Is there a gap in the area-weighted Motzkin chain?

Each site of an infinite chain has the states |0⟩, |u⟩, |d⟩, and H = Σhᵢ, where hᵢ acts on 2 consecutive sites as P₁ + P₂ + P₃, with orthogonal projectors on
P₁: 2|0u⟩ − 3|u0⟩
P₂: 2|d0⟩ − 3|0d⟩
P₃: 2|00⟩ − 3|ud⟩
Bound Δ, the infimum of the positive spectrum over all finite defects and domain walls between zero-energy states.

All bounds are rounded outwards (lower ones down, upper ones up). The percentage width comes from the printed bounds, as does the percentage after “at least”, which is rounded down.

The moves conserve the count N(u) − N(d). Up to period 3, the repeating patterns on which no term acts are u and d.

Upper bounds. H maps a finite defect in such patterns only to other shapes and positions of it, and any positive level among these is at least Δ (z is the Bloch phase per step, tried at ±1). A search of hundreds of defects for low levels gave this example:
- …uuu 0 uuu… only hops, in steps of 1. On it 13H = 13 − 6z − 6z⁻¹. At z = 1 this is 1/13.

On 3 sites, h₁+h₂ splits the strings on which it acts into connected classes:
000 0ud u0d ud0: [[8,−6,0,−6], [−6,13,−6,0], [0,−6,18,−6], [−6,0,−6,13]]/13, eigenvalues 0, 1 (×2), 2
00u 0u0 u00 uud udu (and 1 more with this spectrum): [[8,−6,0,0,−6], [−6,13,−6,0,0], [0,−6,13,−6,0], [0,0,−6,9,0], [−6,0,0,0,9]]/13, eigenvalues 0, 0.308, 0.795, 1.21, 1.69
0uu u0u uu0 (and 1 more with this spectrum): [[4,−6,0], [−6,13,−6], [0,−6,9]]/13, eigenvalues 0, 7/13, 19/13
0du d0u du0: [[9,−6,0], [−6,8,−6], [0,−6,9]]/13, eigenvalues 0, 9/13, 17/13

Lower bounds. Let εₘ be the least nonzero level of m consecutive terms with open ends. Terms more than 1 apart commute, so their products are ≥ 0, and ‖h‖ ≤ 1. Squaring the block and adding its translates, as Knabe did, then gives Δ ≥ (mεₘ − 1)/(m − 1), which no length below makes positive. More flexibly, a semidefinite program makes Σᵢⱼhᵢhⱼ/(m − |i − j|) − γΣhᵢ/m + Y⊗1 − 1⊗Y ≥ 0 on the block, where Y acts on the excited states of m − 1 terms, within each class of strings that they connect. Over all translates Y cancels and only distant products are missing, so H² ≥ γH and Δ ≥ γ.
m | largest matrix | εₘ ≥ | in the class of | unknowns in Y | γ | seconds
2 | 5 | 0.3082 | 00u | 3 | fails (≈ −0.37) | 0.02
3 | 12 | 0.1750 | 000u | 35 | 0.00622 | 0.05
4 | 30 | 0.1230 | 0000u | 300 | 0.0331 | 0.1
5 | 76 | 0.0968 | 00000u | 2394 | 0.0381 | 5
6 | 196 | 0.0816 | 000000u | – | not run | 0.3

What mattered at m = 4. Each version of that inequality is limited by a worst block state (uncertified), whose products at distance 0, 1, … add up to about the best γ, in units of its energy. With Y = 0 it has 14, 36, 36, 14% of its energy on successive terms (averaged over degenerate states), whereas Y forces equal shares.
version | % of its energy in the leading parts of h | products by distance | γ
Y = 0 | P₁: 42, P₂: 42, P₃: 16 | 1.000, −1.205, 0.060, 0.002 | none
no products beyond distance 1 | P₁: 40, P₂: 40, P₃: 20 | 1.000, −1.082 | none
full | P₁: 43, P₂: 43, P₃: 14 | 1.0000, −1.0065, 0.0389, 0.0007 | 0.0331

So 0.0381 ≤ Δ ≤ 1/13, a width of 50% of the upper bound. The level ε₆ exceeds Δ by at least 6.0%.